⁴⁵Ti in the f7/2–p3/2–p1/2–f5/2 shell model with a Gaussian force, spin 9/2

⁴⁵Ti is modelled as two protons and three neutrons outside an inert ⁴⁰Ca core, in the finite basis of the orbits 0f7/2, 1p3/2, 1p1/2 and 0f5/2 at ε = 0, 2.1, 4 and 6.5 MeV. They interact only through the force v exp(−r₁₂²/b²), for oscillator orbitals of length b, with v = −30, −30, 0 and 0 MeV in triplet-even, singlet-even, triplet-odd and singlet-odd states. Bound E, the lowest of the 3,192 levels with spin I = 9/2.

Bounds are rounded outwards (lower ones down, upper ones up). Gaps come from the printed numbers, and each set of other percentages is rounded to sum to 100%, counting any unlisted rest.

Some diagonal elements of the interaction V, in MeV:
f7/2–f7/2, J = 0…7: −1.98, −1.18, −0.84, −0.87, −0.41, −0.83, −0.28, −1.94
f7/2–p3/2, J = 2…5: −0.84, −0.98, −0.47, −1.92 (T = 0) and −1.22, −0.23, −0.46, 0 (T = 1)
p3/2–p3/2, J = 0…3: −1.84, −1.15, −0.58, −1.75
Between J = 0 pairs in f7/2, p3/2, p1/2, f5/2, V ≈ [−1.98, −0.66, −0.47, −1.71; −0.66, −1.84, −1.30, −0.57; −0.47, −1.30, −0.92, −0.40; −1.71, −0.57, −0.40, −1.48].

Average over all determinants of protons (f7/2)², neutrons (f7/2)³. Pair counts times means of the unrounded V, isospin 0 then 1, are 3.375·(−1.32995) + 6.625·(−0.48096) for f7/2–f7/2. With Σε = 0, this centroid, taken without regard to spin, is −7.67.

H is the sum over 10 pairs of V + (ε₁ + ε₂)/4, whose lowest eigenvalues, with their (J, T), are at least −3.217 (0, 1), −3.005 (1, 0), −2.287 (3, 0) and −2.042 (2, 1). So E ≥ 10·(−3.217) ≥ −32.17. By Sasaki's bound one pair state holds at most (5 − 1)/2 = 2 pairs, so filling the multiplets gives E ≥ 6·(−3.217) + 4·(−3.005) ≥ −31.33.

Minimizing ⟨H⟩ over two-body density matrices that obey necessary conditions gives a lower bound. Coupled to good angular momentum, the matrix has 195 entries, with ⟨I²⟩ = 99/4 (which fixes the spin only on average) and ⟨T²⟩ ≥ 3/4. D, Q and G require ⟨O†O⟩ ≥ 0 for O = aa, a†a† and a†a, and T1 and T2 require ⟨O†O + OO†⟩ ≥ 0 for a†a†a† and a†a†a, in blocks labelled by the rank and isospin of O. Where a row's optimum clearly violates a block not yet imposed, one is named.
conditions | blocks, largest size | E ≥ | gap | violated eigenvalue | time
D | 14, 8 | −27.16 | 259% | G(1, 0): −0.29 | 40 ms
DQ | 28, 8 | −27.16 | 259% | G(1, 0): −0.29 | 80 ms
DG | 30, 13 | −17.15 | 75% | T2(3/2, 1/2): −0.046 | 0.1 s
DQG | 44, 13 | −17.15 | 75% | T2(3/2, 1/2): −0.046 | 0.2 s
+T1 | 63, 61 | −17.15 | 75% | T2(3/2, 1/2): −0.046 | 2 s
+T2 | 84, 183 | −15.90 | 52% | – | 35 s
From above, diagonalization (11,647 states, 0.6 s) gives −13.10. So −15.90 ≤ E ≤ −13.10 MeV, with the lower bound from the +T2 row, whose own certificate isn't printed. Gaps to that upper bound are shares of 5.43 MeV, the trial state's gain below the centroid.

In the trial state, the DQG certificate's squares make up its gap of 4.05 MeV (G 78%, D 22%). Of its 16 G blocks, these matter most. Listed, from unrounded values, are the lowest eigenvalue at the DQ optimum, the MeV lost if the block is dropped, its squares' value in the trial state, and the main transitions in its leading square.
block | eigenvalue | loss | value | transitions
(1, 0) | −0.29 | 0.93 | 0.26 | 53% f5/2→f7/2, 19% f5/2→f5/2, 9% p1/2→p3/2
(1, 1) | −0.29 | 0.76 | 0.64 | 45% f5/2→f7/2, 13% p1/2→p3/2, 13% p3/2→p3/2
(3, 0) | −0.29 | 0.70 | 1.03 | 45% f7/2→f7/2, 17% p3/2→f7/2, 11% f5/2→f5/2
(2, 0) | −0.25 | 0.14 | 0.50 | 33% f5/2→p1/2, 23% f5/2→p3/2, 18% p1/2→f5/2
(5, 0) | −0.25 | 0.081 | 0.43 | 54% f7/2→f7/2, 21% f5/2→f5/2, 13% p3/2→f7/2
(4, 0) | −0.25 | 0.017 | 0.20 | 70% f5/2→p3/2, 16% p3/2→f5/2, 5% f5/2→f7/2
(2, 1) | −0.03 | 0.013 | 0.09 | 24% f5/2→p3/2, 20% f5/2→p1/2, 20% p3/2→f7/2

The orbits' occupations (uncertified), and the number of pairs in the fullest J = 0 isotriplet:
optimum | f7/2 | p3/2 | p1/2 | f5/2 | pairs
DQ | 3.61 | 0.77 | 0.26 | 0.36 | 6.18
DQG | 3.76 | 0.78 | 0.19 | 0.27 | 2.01
+T1 | 3.76 | 0.78 | 0.19 | 0.27 | 2.01
+T2 | 3.95 | 0.63 | 0.16 | 0.25 | 1.45
diagonalization | 3.60 | 0.99 | 0.21 | 0.20 | 0.53

The lowest level of each of these spins, with the same H, has these two lower bounds and upper bound:
I | DQG | +T2 | E ≤
1/2 | −17.61 | −16.40 | −11.97
3/2 | −17.57 | −16.37 | −13.88
5/2 | −17.49 | −16.27 | −13.92
7/2 | −17.34 | −16.12 | −13.99
9/2 | −17.15 | −15.90 | −13.10
11/2 | −16.89 | −15.62 | −13.09
13/2 | −16.57 | −15.26 | −12.29
These figures can't order I = 1/2, 3/2, 5/2, 9/2, 11/2 or 13/2 against I = 7/2.